Raising a lower bound a few operators at a time: 5 electrons in 4 orbitals of CH₂=CHCH₂···H···SCH₃ with H1 2.38 Å from C2 and 1.34 Å from S

The reacting complex CH₂=CHCH₂···H···SCH₃, with H1 2.38 Å from C2 and 1.34 Å from S, in a straight line. We keep 5 electrons in 4 atom-centred combinations of ROHF/6-31G* orbitals of the doublet, and freeze the other 44. They are 1 = s(H1), 2 = sp(S→H1), 3 = p(S), 4 = sp(C2).

Let a_p and b_p remove an up and a down electron from orbital p, and E_pq = a_p†a_q + b_p†b_q. Then H = Σ h_pq E_pq + ½ Σ (pq|rs) (E_pq E_rs − δ_qr E_ps) is defined by these rounded integrals, with h_pq = h_qp and (pq|rs) = (qp|rs) = (rs|pq). Any others are set to zero. That can drop small repulsion integrals. With that and the rounding, this H is only a model of the active space. Energies are in millihartree.
h11 = −1848, h22 = −1966, h33 = −1734, h44 = −1123, h12 = −390, h14 = −48, h24 = 26
(11|11) = 800, (11|22) = 433, (11|33) = 316, (11|44) = 259, (22|22) = 607, (22|33) = 456, (22|44) = 168, (33|33) = 463, (33|44) = 149, (44|44) = 554
(12|12) = 16, (13|13) = 3, (14|14) = 3, (23|23) = 43
(11|12) = 31, (11|14) = −17, (11|24) = −4, (22|12) = 27, (22|14) = −10, (22|24) = −2, (33|12) = 2, (33|14) = −5, (44|12) = 2, (44|14) = −4, (44|24) = 9
(12|14) = −2, (13|23) = 2

E₀ is the lowest energy of this finite-basis H for 5 electrons with total spin 1/2. ⟨H⟩ is linear in the moments γ_pq = ⟨E_pq⟩ and Γ(pq|rs) = ⟨E_pq E_rs⟩ − δ_qr γ_ps, the spin-free one- and two-electron reduced density matrices (RDMs). As H is real, we can take the state to be real, with γ_pq = γ_qp and Γ(pq|rs) = Γ(rs|pq) = Γ(qp|sr). Minimizing ⟨H⟩ over all values of the moments that meet a chosen set of necessary conditions is a semidefinite program, and gives a lower bound (the variational 2-RDM method, or bootstrap).

Our operators are the excitations E_pq, the triplet excitations M_pq = √6 b_p†a_q, the singlet pairs S_pq = b_q a_p + b_p a_q, the triplet pairs T_pq = √6 a_q a_p, the hole pairs S† and T†, and c_p = √2 a_p and c†. The square roots only clear fractions. Averaging a state over all directions of its spin leaves γ and Γ unchanged, so we always do so, for trial states too. Then γ and Γ determine the averages of our operators' products. Normal ordering gives
⟨E_pq†E_rs⟩ = δ_pr γ_qs + Γ(qp|rs)
⟨M_pq†M_rs⟩ = 3δ_pr γ_qs − Γ(qp|rs) − 2Γ(qs|rp)
⟨S_pq†S_rs⟩ = Γ(pr|qs) + Γ(ps|qr)
⟨T_pq†T_rs⟩ = Γ(pr|qs) − Γ(ps|qr)
For holes, add 2δ_pq w_rs + 2δ_rs w_pq − δ_ps w_rq − δ_rq w_ps to each Γ(pq|rs), where w = δ − γ.

The N-representability conditions that we impose are:
- Sum rules, two for the number of electrons and one for the total spin: R = Σ γ_pp − 5, R_pq = Σ_r Γ(pq|rr) − 4γ_pq and V = Σ Γ(pq|qp) + 4 are zero.
- Box bounds: 0 ≤ γ_pp ≤ 2, 0 ≤ Γ(pp|qq) ≤ 4, and any other γ is within ±1 and Γ within ±2.
- ⟨A†A⟩ ≥ 0 for each single operator A above.
- The square O†O has ⟨O†O⟩ ≥ 0 for every real combination O of the operators in a chosen basis, so that their moment matrix ⟨A†B⟩ is positive semidefinite. It has a block for each type of operator, and the constant 1 counts as type E. Complete blocks give the P (S, T), Q (S†, T†) and G (E, M) conditions.

This H is small enough to diagonalize, so we do that first. To make a trial state, we take the main kets of the exact lowest state, and optimize and round their amplitudes. This trial state, which we don't normalize, gives an upper bound. In its kets, pq creates the singlet pair a_p†b_q† + a_q†b_p†, pp creates a_p†b_p†, and a lone p creates a_p†.
ψ = 100|12 33 4⟩ + 90|22 33 4⟩ + 76|11 33 4⟩ − 16|11 33 2⟩ + 16|22 33 1⟩ − 6|33 44 2⟩ − 5|33 44 1⟩ − 3|11 22 4⟩
Its energy is U ≈ −5875.954, and its correlation energy, counted from the determinant of its most occupied natural orbitals, is 12.5. The orbitals hold 0.94, 1.07, 2.00 and 0.99 electrons. By the gap we mean U minus the lower bound, and by a gain or loss a rise or fall of the lower bound. We also solve with complete blocks beforehand, and use that bound and E₀ to judge our progress and decide when to stop.

We start with these operators in the basis:
Complete blocks: S, S†
The bound is then −5907.9.

At each step we look for single operators or small groups that would rule out the current minimizer, and shortlist them, mainly by cheap estimates that use ψ. We try each candidate by solving again, and keep the one that raises the bound most per operator. Those that we show or work through are picked afterwards: the winner, and a sample that favours large gains and violations. Choices are made before rounding, and ties or very near ties are broken arbitrarily. Gains, losses and computed bounds follow from the rounded gaps, so a very small gain or loss shows as zero. Moments, matrix entries, weights and other diagnostics are each rounded from unrounded values, so they can disagree in the last digits, or show as zero when small. Numbers are computed in floating point unless they are called proved. Proved bounds are rounded outwards, and the windows between them come from the printed numbers, as do percentages. By the minimizer we mean the optimal moments, taken near their analytic centre if they aren't unique.

The dual solution is a certificate: it writes ⟨H⟩ as the bound plus nonnegative terms, such as weighted squares. A term's slack is its value in ψ, so the slacks add up to the gap and show where the bound, or ψ, falls short. In a tight certificate, an operator's square can therefore have a large weight only if the operator nearly annihilates ψ. A certificate's split into squares isn't unique, so squares that we quote in different places can come from different splits.

Step 1. The gap is 31.9. We try 22 candidates, and show 10.
Slack in each block or other part of the certificate, leaving out any that rounds to zero: box bounds 26.4, single operators 0.5, S 2.6, S† 2.4.
Terms with most slack, taking at most one from each block: 10(2 − Γ(14|22)) has 19; 4.0(2 + Γ(24|33)) has 8.
(a) The minimizer has Γ(23|34) = 2.00 (0.05 in ψ; coefficient 0 in ⟨H⟩) and Γ(13|34) = 1.70 (−0.12 in ψ; coefficient 0 in ⟨H⟩). For A = M33, B = M14 and C = M24,
⟨A†A⟩ = 3γ33 − 3Γ(33|33) = 0.08
⟨A†B⟩ = −2Γ(13|34) − Γ(14|33) = −1.84, ⟨B†B⟩ = 3γ44 − 2Γ(11|44) − Γ(14|41) = 1.55
⟨A†C⟩ = −2Γ(23|34) − Γ(24|33) = −1.99, ⟨B†C⟩ = −2Γ(12|44) − Γ(14|42) = −1.40, ⟨C†C⟩ = 3γ44 − 2Γ(22|44) − Γ(24|42) = 1.45
So O = A + 0.7B + 0.7C has ⟨O†O⟩ = −5.2, against 0.03 in ψ.
Adding M14, M24 and M33 would constrain Γ(24|33), whose box-bound term has slack 7.6. They gain 23.1.
(b) The minimizer has Γ(23|34) = 2.00 (0.05 in ψ; coefficient 0 in ⟨H⟩) and Γ(13|34) = 1.70 (−0.12 in ψ; coefficient 0 in ⟨H⟩). For A = M33, B = M24 and C = M41,
⟨A†A⟩ = 3γ33 − 3Γ(33|33) = 0.08
⟨A†B⟩ = −2Γ(23|34) − Γ(24|33) = −1.99, ⟨B†B⟩ = 3γ44 − 2Γ(22|44) − Γ(24|42) = 1.45
⟨A†C⟩ = −2Γ(13|34) − Γ(14|33) = −1.84, ⟨B†C⟩ = −3Γ(14|24) = 0.00, ⟨C†C⟩ = 3γ11 − 2Γ(11|44) − Γ(14|41) = 1.42
So O = A + 0.6B + 0.5C has ⟨O†O⟩ = −3.3, against 0.86 in ψ.
Adding M24, M33 and M41 would constrain Γ(24|33), whose box-bound term has slack 7.6. They gain 19.6.
(c) The minimizer has Γ(24|33) = −2 (−0.10 in ψ; coefficient 0 in ⟨H⟩), γ22 = 1.08, γ24 = −0.01, γ44 = 1.00, Γ(22|33) = 2.10, Γ(23|32) = −1.05, Γ(23|34) = 2.00, Γ(33|44) = 1.98 and Γ(34|43) = −1.00. For O = M32 − M34,
⟨O†O⟩ = [3γ22 − 2Γ(22|33) − Γ(23|32)] + [3γ44 − 2Γ(33|44) − Γ(34|43)] − 2[3γ24 − Γ(23|34) − 2Γ(24|33)] = 0.09 + 0.04 − 3.94 = −3.81, against less than 0.01 in ψ.
Adding M32 and M34 would constrain Γ(24|33), whose box-bound term has slack 7.6. They gain 7.8.
Gains from other candidates: E22 and E41 → 10.8; M24 and M33 → 6.5; T12 and T24 → 17.5; T12† and T24† → 17.2; T13†, T23† and T34† → 26.3; T13† and T34† → 18.2; T23† and T34† → 7.9.
We keep T13† and T34†. Since T34† puts an electron into the nearly full p(S), it nearly annihilates ψ, and its square averages to only 0.0008 there. The new certificate has T34† in the square of T13† − 0.59 T34†, with weight 4.2, and its cross terms with T34† supply −15 of the coefficient −96 of γ14 in ⟨H⟩.

Step 2. The gap is 13.71. We try 22 candidates, and show 9.
Slack by part: box bounds 7.8, single operators 0.5, S 2.7, S† 2.7.
Terms with most slack: 4.0(2 + Γ(24|33)) has 7.6; the square of S24† + 0.83 S22† − 0.82 S11† + 0.66 S14† + … with weight 45 has 1.5.
(a) The minimizer has Γ(23|34) = 2.00 (0.05 in ψ; coefficient 0 in ⟨H⟩), γ33 = 1.97, Γ(23|32) = −1.05 and Γ(34|43) = −1.00. For O = E23 − E43,
⟨O†O⟩ = [γ33 + Γ(23|32)] + [γ33 + Γ(34|43)] − 2Γ(23|34) = 0.92 + 0.97 − 4.00 = −2.11, against 1.8 in ψ.
Adding E23 and E43 gains 4.18.
(b) The minimizer has Γ(11|24) = 1.91 (−0.10 in ψ; coefficient −8 in ⟨H⟩, counting every term with this moment), Γ(12|41) = −1.81 (0.14 in ψ; coefficient −4 in ⟨H⟩), Γ(11|22) = 0.68, Γ(11|44) = 0.93, Γ(12|21) = 0.58 and Γ(14|41) = −0.41. For O = T12 − 0.8 T14,
⟨O†O⟩ = [Γ(11|22) − Γ(12|21)] + 0.64[Γ(11|44) − Γ(14|41)] − 1.6[Γ(11|24) − Γ(12|41)] = 0.10 + 0.86 − 5.95 = −4.99, against 1.3 in ψ.
Adding T12 and T14 gains 6.60.
(c) The minimizer has Γ(24|33) = −2 (−0.10 in ψ; coefficient 0 in ⟨H⟩), γ11 = 0.95, γ44 = 1.00, Γ(11|11) = 0.35, Γ(11|33) = 1.86, Γ(24|42) = −0.58 and Γ(33|33) = 1.94. For O = E24 − 0.8 E11 + 0.6 E33,
⟨O†O⟩ = [γ44 + Γ(24|42)] + 0.64[γ11 + Γ(11|11)] + 0.36[γ33 + Γ(33|33)] − 1.6Γ(11|24) + 1.2Γ(24|33) − 0.96Γ(11|33) = 0.42 + 0.83 + 1.41 − 3.06 − 2.40 − 1.79 = −4.59, against 1.0 in ψ.
Adding E11, E24 and E33 would constrain Γ(24|33), whose box-bound term has slack 7.6. They gain 6.65.
Gains from other candidates: E11 and E24 → 4.63; E21 and E41 → 3.51; M11, M24 and M33 → 6.40; M32 and M34 → 7.72; T23 and T34 → 1.87; T23† → 8.14.
We keep T23†, which puts a triplet pair into sp(S→H1) and p(S). Since T23† puts an electron into the nearly full p(S), it nearly annihilates ψ, and its square averages to about 0 there. The new certificate has T23† in the square of T23† − 0.01 T13† + …, with weight 98, and its cross terms with T23† supply 2.0 of the coefficient 4 of Γ(13|32) in ⟨H⟩.

If a square averages to −v at the minimizer, forcing it up to zero should raise the bound by about kv²/2, where k is its stiffness. A new operator often gains more than that, since it allows other squares too. One extra solve gives the stiffness of every square: 1/k = gᵀ(∇²Φ)⁻¹g, where g is the gradient of that average with respect to the independent moments, and Φ = −μ Σ log det is the interior-point solver's barrier, summed over the blocks and scalar inequalities, at the central path's point with μ = gap/200. These estimates can be a poor guide, so we leave them out at steps where box bounds account for much of the gap, and out of a step's table, or its set of worked examples, if that has an estimate far above the gap.

Step 3. The gap is 5.57. We try 18 candidates, and show 7.
Slack by part: single operators 0.6, S 2.7, S† 2.3.
Terms with most slack: the square of S13 − 0.93 S23 − 0.17 S34 with weight 45 has 1.5; the square of S24† + 0.7 S14† − 0.63 S11† + 0.6 S22† + … with weight 52 has 1.4; the square of T12† with weight 94 has 0.5.
The off-diagonal moments that lower the minimizer's energy most, relative to ψ, are γ14 = 0.16 (0.12 in ψ; coefficient −96 in ⟨H⟩), Γ(14|22) = 0.19 (0.15 in ψ; coefficient −20 in ⟨H⟩) and Γ(11|14) = 0.079 (0.057 in ψ; coefficient −34 in ⟨H⟩).
The minimizer has Γ(11|22) = 0.67 (0.61 in ψ). For A = M12 and B = M11,
⟨A†A⟩ = 3γ22 − 2Γ(11|22) − Γ(12|21) = 1.302
⟨A†B⟩ = 3γ12 − 3Γ(11|12) = 1.553, ⟨B†B⟩ = 3γ11 − 3Γ(11|11) = 1.819
So O = A − 0.85B has ⟨O†O⟩ = −0.024, against 0.043 in ψ.
Adding M11 and M12 would give the enlarged matrix the lowest eigenvalue −0.014, whose eigenvector's square has stiffness 1300, which suggests a gain of 0.13. They gain 0.15.
Other candidates:
add | lowest eigenvector of the enlarged matrix | eigenvalue −v | eigenvector's square in ψ | k | kv²/2 | gain
E31, E34 | 0.8 E34 − 0.6 E31 | −0.013 | 0.0003 | 2200 | 0.19 | 0.19
M11, M21 | 0.8 M21 + 0.6 M11 | −0.061 | 0.0046 | 210 | 0.39 | 2.30
M12, M21 | 0.8 M21 + 0.6 M12 | −0.0026 | 0.025 | 1300 | <0.01 | 0.01
M12, M22 | 0.8 M12 + 0.6 M22 | −0.062 | 0.0056 | 210 | 0.40 | 2.44
M12, M22, M42 | 0.8 M12 + 0.6 M22 + 0.1 M42 | −0.079 | 0.0077 | 190 | 0.59 | 4.20
T12†, T14† | T12† + 0.1 T14† | −0.028 | 0.010 | 1300 | 0.51 | 1.07
We keep M12, M22 and M42. The operator M22 + 0.9 M12 puts an electron into the bonding combination of sp(S→H1) and s(H1), φ2 + 0.9φ1 (where φ_p is orbital p), which already holds 1.98 electrons. So its square averages to only 0.069 in ψ, against 1.8 for M22 alone. The new certificate has M22 in the square of M12 + 0.89 M22 + 0.07 M42, with weight 103.

Step 4. The gap is 1.372. We try 17 candidates, and show 11.
(a) The minimizer has Γ(12|21) = 0.570 (0.565 in ψ; coefficient 16 in ⟨H⟩) and Γ(12|41) = 0.168 (0.143 in ψ; coefficient −4 in ⟨H⟩). For A = M11, B = M22 and C = M24,
⟨A†A⟩ = 3γ11 − 3Γ(11|11) = 1.787
⟨A†B⟩ = −Γ(11|22) − 2Γ(12|21) = −1.7570, ⟨B†B⟩ = 3γ22 − 3Γ(22|22) = 1.768
⟨A†C⟩ = −Γ(11|24) − 2Γ(12|41) = −0.245, ⟨B†C⟩ = 3γ24 − 3Γ(22|24) = −0.039, ⟨C†C⟩ = 3γ44 − 2Γ(22|44) − Γ(24|42) = 1.45
So O = A + B + 0.2C has ⟨O†O⟩ = −0.015, against 0.0071 in ψ.
Adding M11 and M24 would give eigenvalue −0.012 and stiffness 2500, so we expect 0.18. They gain 0.444, and separately they gain 0.153 and 0.075.
(b) The minimizer has Γ(12|41) = 0.168 (0.143 in ψ; coefficient −4 in ⟨H⟩) and Γ(12|21) = 0.570 (0.565 in ψ; coefficient 16 in ⟨H⟩). For A = T12 and B = T14,
⟨A†A⟩ = Γ(11|22) − Γ(12|21) = 0.0462
⟨A†B⟩ = Γ(11|24) − Γ(12|41) = −0.260, ⟨B†B⟩ = Γ(11|44) − Γ(14|41) = 1.33
So O = A + 0.2B has ⟨O†O⟩ = −0.0046, against 0.0031 in ψ.
Adding T12 and T14 would give eigenvalue −0.0046 and stiffness 9800, so we expect 0.10. They gain 0.122.
(c) The minimizer has Γ(13|13) = −0.031 (−0.016 in ψ; coefficient 3 in ⟨H⟩), γ11 = 0.9416, γ33 = 2.00 and Γ(13|31) = −0.9416. For O = E31 + 0.03 E13,
⟨O†O⟩ = [γ11 + Γ(13|31)] + 0.0009[γ33 + Γ(13|31)] + 0.06Γ(13|13) = 0.00000 + 0.00095 − 0.00186 = −0.00091, against 0.00054 in ψ.
Adding E13 and E31 would give eigenvalue −0.00090 and stiffness 170000, so we expect 0.069. They gain 0.037.
Gains from other candidates: M11, M21 and M24 → 0.598; M21 → 0.096; M21 and M24 → 0.270; M21 and M41 → 0.135; M44 → 0.153; T12 and T24 → 0.024; T12† and T14† → 0.234; T12† and T24† → 0.236.
We keep M11 and M24. The sum M11 + M22 is √6 times the spin-lowering operator of s(H1) and sp(S→H1) together, whose spins largely cancel: its square averages to 0.050 in ψ, against 1.8 for M11 alone. The new certificate has M11 in the square of M22 + 0.54 M11 + 0.52 M12 + 0.1 M24 + …, with weight 90.

Step 5. The gap is 0.928. We try 12 candidates, and show 8.
Terms with most slack: the square of S24† + 0.86 S14† + 0.71 S22† + 0.61 S12† + … with weight 13 has 0.36; the square of S44 + 0.53 S24 − 0.5 S14 − 0.44 S11 + … with weight 32 has 0.27; the square of M22 + 0.54 M11 + 0.52 M12 + 0.1 M24 + … with weight 90 has 0.11.
(a) The minimizer has γ14 = 0.131 (0.117 in ψ; coefficient −96 in ⟨H⟩). For A = M12, B = M11 and C = M14,
⟨A†A⟩ = 3γ22 − 2Γ(11|22) − Γ(12|21) = 1.4258
⟨A†B⟩ = 3γ12 − 3Γ(11|12) = 1.5656, ⟨B†B⟩ = 3γ11 − 3Γ(11|11) = 1.7687
⟨A†C⟩ = 3γ24 − 2Γ(11|24) − Γ(12|41) = −0.088, ⟨B†C⟩ = 3γ14 − 3Γ(11|14) = 0.186, ⟨C†C⟩ = 3γ44 − 2Γ(11|44) − Γ(14|41) = 1.50
So O = A − 0.9B + 0.17C has ⟨O†O⟩ = −0.0031, against 0.00060 in ψ.
Adding M14 would give eigenvalue −0.0028 and stiffness 21000, so we expect 0.082. It gains 0.142.
(b) The minimizer has γ14 = 0.131 (0.117 in ψ; coefficient −96 in ⟨H⟩). For A = T12† and B = T24†,
⟨A†A⟩ = 6 − 3γ11 − 3γ22 + Γ(11|22) − Γ(12|21) = 0.00824
⟨A†B⟩ = 3γ14 + Γ(12|24) − Γ(14|22) = 0.1120, ⟨B†B⟩ = 6 − 3γ22 − 3γ44 + Γ(22|44) − Γ(24|42) = 1.480
So O = A − 0.08B has ⟨O†O⟩ = −0.00021, against 0.00059 in ψ.
Adding T12† and T24† would give eigenvalue −0.00023 and stiffness 13000, so we expect less than 0.001. They gain 0.001.
(c) The minimizer has γ14 = 0.131 (0.117 in ψ; coefficient −96 in ⟨H⟩) and Γ(22|24) = −0.022 (−0.031 in ψ; coefficient −4 in ⟨H⟩). For A = M21, B = M22 and C = M24,
⟨A†A⟩ = 3γ11 − 2Γ(11|22) − Γ(12|21) = 1.0330
⟨A†B⟩ = 3γ12 − 3Γ(12|22) = 1.3263, ⟨B†B⟩ = 3γ22 − 3Γ(22|22) = 1.7734
⟨A†C⟩ = 3γ14 − Γ(12|24) − 2Γ(14|22) = 0.1998, ⟨B†C⟩ = 3γ24 − 3Γ(22|24) = −0.070, ⟨C†C⟩ = 3γ44 − 2Γ(22|44) − Γ(24|42) = 1.46
So O = A − 0.75B − 0.17C has ⟨O†O⟩ = −0.0025, against 0.00043 in ψ.
Adding M21 would give eigenvalue −0.0026 and stiffness 14000, so we expect 0.047. It gains 0.154.
Gains from other candidates: E23 and E31 → 0.013; E31 and E34 → 0.003; M14, M21 and M44 → 0.352; M44 → 0.102; T12†, T14† and T24† → 0.004.
We keep M21, which moves an electron from s(H1) to sp(S→H1) and flips its spin. The operator M21 − 0.9 M22 takes an electron from the antibonding combination of s(H1) and sp(S→H1), φ1 − 0.9φ2, which holds only 0.03 electrons. So its square averages to only 0.074 in ψ, against 1.0 for M21 alone. The new certificate has M21 in the square of M22 − 0.52 M21 + 0.38 M11 + 0.26 M12 + …, with weight 104, and its cross terms with M21 supply −322 of the coefficient −780 of γ12 in ⟨H⟩.

Step 6. The gap is 0.774. We try 9 candidates, and show 6.
Slack by part: single operators 0.01, M 0.11, S 0.26, S† 0.38, T† 0.01.
add | eigenvector | −v | in ψ | k | kv²/2 | gain
E13, E31 | E31 + 0.018 E13 | −0.00033 | 0.00030 | 150000 | 0.008 | 0.008
E23, E31 | E31 − 0.023 E23 | −0.00048 | 0.00021 | 140000 | 0.016 | 0.012
E31, E34 | 0.9 E31 − 0.5 E34 | −0.00048 | 0.00045 | 19000 | 0.002 | 0.005
M14 | 0.8 M12 − 0.4 M11 + 0.4 M22 + 0.2 M14 + … | −0.0014 | 0.0021 | 23000 | 0.023 | 0.054
M41 | 0.6 M21 − 0.4 M22 + 0.4 M11 + 0.2 M41 + … | −0.0046 | 0.0068 | 8400 | 0.089 | 0.103
M44 | 0.5 M12 − 0.5 M21 + 0.5 M22 − 0.06 M44 + … | −0.0065 | 0.010 | 4400 | 0.093 | 0.139
We keep M44, which flips the spin in sp(C2).

Step 7. The gap is 0.635. We try 10 candidates, and show 6.
Terms with most slack: the square of S22† + 0.74 S24† + 0.65 S14† − 0.56 S11† + … with weight 20 has 0.22; the square of M22 − 0.54 M21 + 0.34 M12 + 0.3 M11 + … with weight 108 has 0.17; the square of S44 + 0.75 S12 − 0.69 S22 − 0.44 S14 + … with weight 36 has 0.12.
(a) The minimizer has γ14 = 0.128 (0.117 in ψ; coefficient −96 in ⟨H⟩) and Γ(14|41) = −0.41 (−0.46 in ψ; coefficient 3 in ⟨H⟩). For A = M12, B = M11, C = M14 and D = M44,
⟨A†A⟩ = 3γ22 − 2Γ(11|22) − Γ(12|21) = 1.4310
⟨A†B⟩ = 3γ12 − 3Γ(11|12) = 1.56412, ⟨B†B⟩ = 3γ11 − 3Γ(11|11) = 1.7697
⟨A†C⟩ = 3γ24 − 2Γ(11|24) − Γ(12|41) = −0.1008, ⟨B†C⟩ = 3γ14 − 3Γ(11|14) = 0.1930, ⟨C†C⟩ = 3γ44 − 2Γ(11|44) − Γ(14|41) = 1.537
⟨A†D⟩ = −Γ(12|44) − 2Γ(14|42) = 0.010, ⟨B†D⟩ = −Γ(11|44) − 2Γ(14|41) = −0.100, ⟨C†D⟩ = −3Γ(14|44) = −0.11, ⟨D†D⟩ = 3γ44 − 3Γ(44|44) = 2.95
So O = A − 0.9B + 0.18C − 0.03D has ⟨O†O⟩ = −0.0021, against 0.0047 in ψ.
Adding M14 would give eigenvalue −0.0015 and stiffness 35000, so we expect 0.039. It gains 0.059.
(b) For A = E31 and B = E23,
⟨A†A⟩ = γ11 + Γ(13|31) = 0
⟨A†B⟩ = Γ(13|23) = 0.022, ⟨B†B⟩ = γ33 + Γ(23|32) = 0.93
So O = A − 0.02B has ⟨O†O⟩ = −0.00051, against 0.00020 in ψ.
Adding E23 and E31 would give eigenvalue −0.00054 and stiffness 180000, so we expect 0.026. They gain 0.015.
(c) The minimizer has γ14 = 0.128 (0.117 in ψ; coefficient −96 in ⟨H⟩). For A = T12† and B = T24†,
⟨A†A⟩ = 6 − 3γ11 − 3γ22 + Γ(11|22) − Γ(12|21) = 0.0052
⟨A†B⟩ = 3γ14 + Γ(12|24) − Γ(14|22) = 0.106, ⟨B†B⟩ = 6 − 3γ22 − 3γ44 + Γ(22|44) − Γ(24|42) = 1.45
So O = A − 0.07B has ⟨O†O⟩ = −0.0025, against 0.00021 in ψ.
Adding T12† and T24† would give eigenvalue −0.0026 and stiffness 14000, so we expect 0.047. They gain 0.060, though neither helps alone.
Gains from other candidates: M41 → 0.033; T12† and T14† → 0.016; T12†, T14† and T24† → 0.067.
We keep M14, which moves an electron from sp(C2) to s(H1) and flips its spin. The operator M14 + 1.1 M24 puts an electron into the bonding combination of s(H1) and sp(S→H1), φ1 + 1.1φ2, which already holds 1.98 electrons. So its square averages to only 0.070 in ψ, against 1.6 for M14 alone. The new certificate has M14 in the square of M11 − 0.93 M12 + 0.35 M21 − 0.24 M14 − 0.11 M24 + …, with weight 38, and its cross terms with M14 supply −55 of the coefficient −96 of γ14 in ⟨H⟩.

Step 8. The gap is 0.576. We try 8 candidates, and show 6.
Slack by part: single operators 0.01, M 0.22, S 0.12, S† 0.20, T† 0.03.
(a) The minimizer has γ14 = 0.127 (0.117 in ψ; coefficient −96 in ⟨H⟩). For A = T12† and B = T24†,
⟨A†A⟩ = 6 − 3γ11 − 3γ22 + Γ(11|22) − Γ(12|21) = 0.0042
⟨A†B⟩ = 3γ14 + Γ(12|24) − Γ(14|22) = 0.107, ⟨B†B⟩ = 6 − 3γ22 − 3γ44 + Γ(22|44) − Γ(24|42) = 1.44
So O = A − 0.07B has ⟨O†O⟩ = −0.0037, against 0.00021 in ψ.
Adding T12† and T24† would give eigenvalue −0.0036 and stiffness 19000, so we expect 0.12. They gain 0.162, though neither helps alone.
(b) The minimizer has γ14 = 0.127 (0.117 in ψ; coefficient −96 in ⟨H⟩). For A = T12†, B = T24† and C = T14†,
⟨A†A⟩ = 6 − 3γ11 − 3γ22 + Γ(11|22) − Γ(12|21) = 0.0042
⟨A†B⟩ = 3γ14 + Γ(12|24) − Γ(14|22) = 0.107, ⟨B†B⟩ = 6 − 3γ22 − 3γ44 + Γ(22|44) − Γ(24|42) = 1.44
⟨A†C⟩ = −3γ24 + Γ(11|24) − Γ(12|41) = −0.098, ⟨B†C⟩ = −3γ12 + Γ(12|44) − Γ(14|42) = −1.46, ⟨C†C⟩ = 6 − 3γ11 − 3γ44 + Γ(11|44) − Γ(14|41) = 1.55
So O = A − 0.2B − 0.13C has ⟨O†O⟩ = −0.0052, against 0.0013 in ψ.
Adding T12†, T14† and T24† would give eigenvalue −0.0050 and stiffness 6200, so we expect 0.078. They gain 0.162, though none of them helps alone.
(c) For A = E31 and B = E23,
⟨A†A⟩ = γ11 + Γ(13|31) = 0
⟨A†B⟩ = Γ(13|23) = 0.022, ⟨B†B⟩ = γ33 + Γ(23|32) = 0.93
So O = A − 0.02B has ⟨O†O⟩ = −0.00051, against 0.00020 in ψ.
Adding E23 and E31 would give eigenvalue −0.00052 and stiffness 98000, so we expect 0.013. They gain 0.008.
Gains from other candidates: E13 and E31 → 0.006; M41 → 0.040; T12† and T14† → 0.108.
We keep T12† and T24†.

With 13 operators added, the bound is −5876.368 and the gap is 0.414. We stop here, because little is left to gain in this way.

To judge what completing one block would gain, we can add up kv²/2 over the negative eigenvectors that it would have at the last minimizer:
block | lowest eigenvalue | Σ kv²/2 | gain
E | −0.0010 | 0.020 | 0.071
M | −0.00073 | 0.005 | 0.053
T | 0.0014 | 0 | 0.000
T† | 0 | 0 | 0.000
Completing every block, which gives all of P, Q and G, would leave a gap of 0.268. Adding the T1 and T2 conditions as well, ⟨O†O + OO†⟩ ≥ 0 for every cubic O, would leave 0.154.

To see which of the first 7 choices still matter, we take each out of the final basis in turn:
operators | gain when added | loss if removed now
T13†, T34† | 18.2 | 0.340
T23† | 8.14 | 0.151
M12, M22, M42 | 4.20 | 1.499
M11, M24 | 0.444 | 0.313
M21 | 0.154 | 0.054
M44 | 0.139 | 0.283
M14 | 0.059 | 0.161

Call an orbital full if it holds over 1.5 electrons in ψ, empty if under 0.5, and otherwise half-full. This is what the bound loses when a whole class of operators is taken out of the basis, leaving aside the constant and any linear operators:
block | takes electrons from | puts them into | operators | loss
M | half-full | half-full | 8 | 4.31
S | half-full, half-full | – | 6 | 17.18
S | full, half-full | – | 3 | 0.000
S | full, full | – | 1 | 0.382
S† | – | half-full, half-full | 6 | 121.6
S† | – | full, half-full | 3 | 0.214
S† | – | full, full | 1 | 50.0
T† | – | half-full, half-full | 2 | 0.162
T† | – | full, half-full | 3 | 0.340

Every eigenstate is also stationary, with ⟨[H, E_pq]⟩ = 0, which is linear in the same moments.
This is what the most violated of these conditions would have gained at step 2, where the gap was 13.71 and our choice gained 8.14:
condition | value at the minimizer | gain
⟨[H, E12]⟩ = 0 | −22 | 0.23
⟨[H, E14]⟩ = 0 | −18 | 0.36
⟨[H, E24]⟩ = 0 | −228 | 8.32
Imposing them for all p and q gains 8.46 at that step, 0.000 with the final basis, and 0.000 with complete blocks.

For a proof in whole numbers, we take the conditions that we chose, and leave out operators or split blocks wherever that loses little. We then search for whole numbers near their sum-of-squares certificate for 100⟨H⟩, by lattice reduction and simulated annealing, having found nothing good enough for 40⟨H⟩. Each Gram matrix Z below is given by its lower triangle. It is positive semidefinite, since in Gaussian elimination every pivot is positive, and so Σ Z_AB ⟨A†B⟩ ≥ 0.

M12: 7500
M11: −5529 4352
M22: 1946 −761 2752
M21: −928 155 −2332 2190
M14: 1160 −884 226 −82 184
M24: 274 −95 456 −403 32 79
M44: −162 112 −72 50 −24 −11 4
M42: 125 −77 66 −40 18 10 −3 3
Pivots: 7500, 276, 603, 0.08, 1.2, 0.13, 0.04, 0.02

S12: 10765
S11: −9423 9232
S44: 297 1343 3497
S22: −3977 2666 −1432 2145
S14: 481 −1061 −1274 351 507
S24: 429 −270 305 −245 −84 46
S33: −231 205 −2 83 −12 −9 5
Pivots: 10765, 984, 877, 0.12, 1.0, 0.16, 0.02

S22†: 10325
S44†: 1447 8974
S33†: 992 2 7935
S11†: −3658 −1268 −130 6154
S12†: 4576 −270 331 2740 5962
S14†: 0 2377 12 224 135 695
S24†: 362 −442 9 47 332 −108 60
Pivots: 10325, 8771, 7838, 4787, 0.15, 12, 0.35

S23†: 14482
S34†: −566 2447
S13†: 28 1089 1173
Pivots: 14482, 2425, 683

T12†: 8211
T24†: −587 42
Pivots: 8211, 0.04

T23†: 9912
T34†: 566 2177
T13†: −172 −1089 603
Pivots: 9912, 2145, 57

Sum rules: −55862 R + 22419 R11 + 688 R12 − 5356 R14 + 13801 R22 + 2264 R24 + 7405 R33 + 2871 R44 − 135 V
Subtract the averages of all these from 100⟨H⟩. For example, these coefficients of 100⟨H⟩ split as follows:
γ12: −78000 = −47166 (M) − 29104 (S†) + 1032 (T†) − 2752 (sum rules) − 10 (remainder)
γ14: −9600 = −7722 (M) − 13246 (S†) − 10056 (T†) + 21424 (sum rules)
Γ(11|12): 6200 = 32244 (M) − 37692 (S) + 10960 (S†) + 688 (sum rules)
Γ(12|12): 1600 = 5568 (M) + 10664 (S) − 14632 (S†)
Γ(12|21): 1600 = −6646 (M) + 10765 (S) + 5962 (S†) − 8211 (T†) − 270 (sum rules)
Γ(12|22): 5400 = 2316 (M) − 15908 (S) + 18304 (S†) + 688 (sum rules)
Γ(12|33): 400 = 56 (S†) − 344 (T†) + 688 (sum rules)
Γ(13|32): 400 = 56 (S†) + 344 (T†)
Γ(23|32): 4300 = 14482 (S†) − 9912 (T†) − 270 (sum rules)
The remainder is −587630 − 10γ12 + 34Γ(44|44), which by the box bounds is at least −587640.
So E₀ ≥ −587640/100. The computed bound was −5876.368, so this shorter proof gives up 0.032.

With the trial state, we have proved −5876.400 ≤ E₀ ≤ −5875.953, a window of 0.447, or 3.6% of ψ's correlation energy. Our earlier diagonalization gave E₀ ≈ −5876.108, so the lower bound is off by 0.292 and the upper by 0.155.